Diffusion coefficient of a generalized exclusion process with up to 3 particles a site

Each site of an infinite chain holds 0 to 3 particles. Strings of adjacent sites change at these rates:
10 ⇌ 01: 4 both ways
11 ⇌ 02: 1/2 forward, 1 back
12 ⇌ 03: 4 forward, 1 back
20 ⇌ 11: 1 forward, 1/2 back
21 ⇌ 12: 2 both ways
22 ⇌ 13: 8 forward, 1 back
30 ⇌ 21: 1 forward, 4 back
31 ⇌ 22: 1 forward, 8 back
32 ⇌ 23: 3 both ways
In equilibrium the sites are independent, and 0, 1, 2, 3 have probabilities 8/15, 4/15, 1/15, 2/15. Particles are conserved, so there is no gap: if nothing else is conserved, hydrodynamics predicts that a wave of small wave number k relaxes at the rate Dk². Bound the Green–Kubo coefficient D.

Bounds are rounded outwards (lower ones down, upper ones up). Percentages come from the printed bounds, and the one after “at least” is rounded down.

The density is 4/5, and the particle number's variance per site is χ = 82/75. By the Varadhan–Spohn formula, Dχ is the infimum of ΣPc(d + δG)². The sum is over the forward moves, of probability P, rate c and particle displacement d, and δG is the change in any weighted count G of local patterns. G = 0 gives Dχ ≤ (32/225)(4) + (16/225)(1/2) + (4/225)(4) + (8/225) + (4/225)(2) + (1/225)(8) + (16/225) + (8/225) + (2/225)(3) = 206/225, so D ≤ 103/123.

Upper bounds. Let N count a pattern, with * for any site. Scaling one count optimally removes b²/A, where b = ΣPc·d·δG and A = ΣPc·δG². For G = N(13) − N(31), the flux Pc, in units of 1/50625, splits by (d, δG) as (1, −2): 128, (1, −1): 3152, (1, 0): 32494, (1, 1): 10064, (1, 2): 512. The distinct gains from a pattern of up to 2 sites that contains no 0, alone or less its mirror image:
G | b | A | D ≤
N(12) | 32/3375 | 0.2004 | 0.8370
N(13) | 256/3375 | 0.1729 | 0.8070
N(23) | 16/1125 | 0.05673 | 0.8342
N(12) − N(21) | 64/3375 | 0.3331 | 0.8365
N(13) − N(31) | 512/3375 | 0.3116 | 0.7699
N(23) − N(32) | 32/1125 | 0.1454 | 0.8324
Together, N(13) − N(31) and N(23) − N(32) have A = [[15776,−3200], [−3200,7360]]/50625 and b = (512/3375, 32/1125). The weights −A⁻¹b = (−0.577, −0.447) remove b·A⁻¹b, and give D ≤ 0.7457.

Lower bounds. Take other reversible rates a, of either sign, on the same moves, such that forward minus backward rates in a window equal h(window less its last site) − h(window less its first). Then ΣPa·δG = 0 for every G, and Cauchy–Schwarz gives Dχ ≥ (ΣPad)²/Σ(Pa²/c).
With each rule padded to 2 sites, take a = 5 for 10→01, 1 for 11→02, 16 for 12→03, 2 for 20→11, 13 for 21→12, −8 for 22→13, 4 for 30→21, −1 for 31→22, 2 for 32→23. Then h = 5[1] + 2[2] + 4[3], where brackets test a pattern. So Dχ ≥ (8/5)²/(3398/675), and D ≥ 0.4651.

Optimizing over all patterns, or all such rates, within a window:
sites | independent choices of a | D ≥ | D ≤ | seconds
2 | 3 | 0.4661 | 0.7442 | <0.01
3 | 3 | 0.4661 | 0.7222 | 0.05
4 | 24 | 0.6412 | 0.7157 | 1
5 | 78 | 0.6539 | – | 1

So 0.6539 ≤ D ≤ 0.7157, a width of 8.6% of the upper bound. The uncorrelated estimate G = 0 is too high by at least 17%. With the same rates at other densities (a on 4 sites, G on 3):
density | bound from G = 0 | D ≥ | D ≤
348/6167 | 3.482 | 3.477 | 3.480
48/257 | 2.296 | 2.239 | 2.264
192/83 | 0.5849 | 0.5070 | 0.5298
4572/1583 | 1.119 | 1.107 | 1.111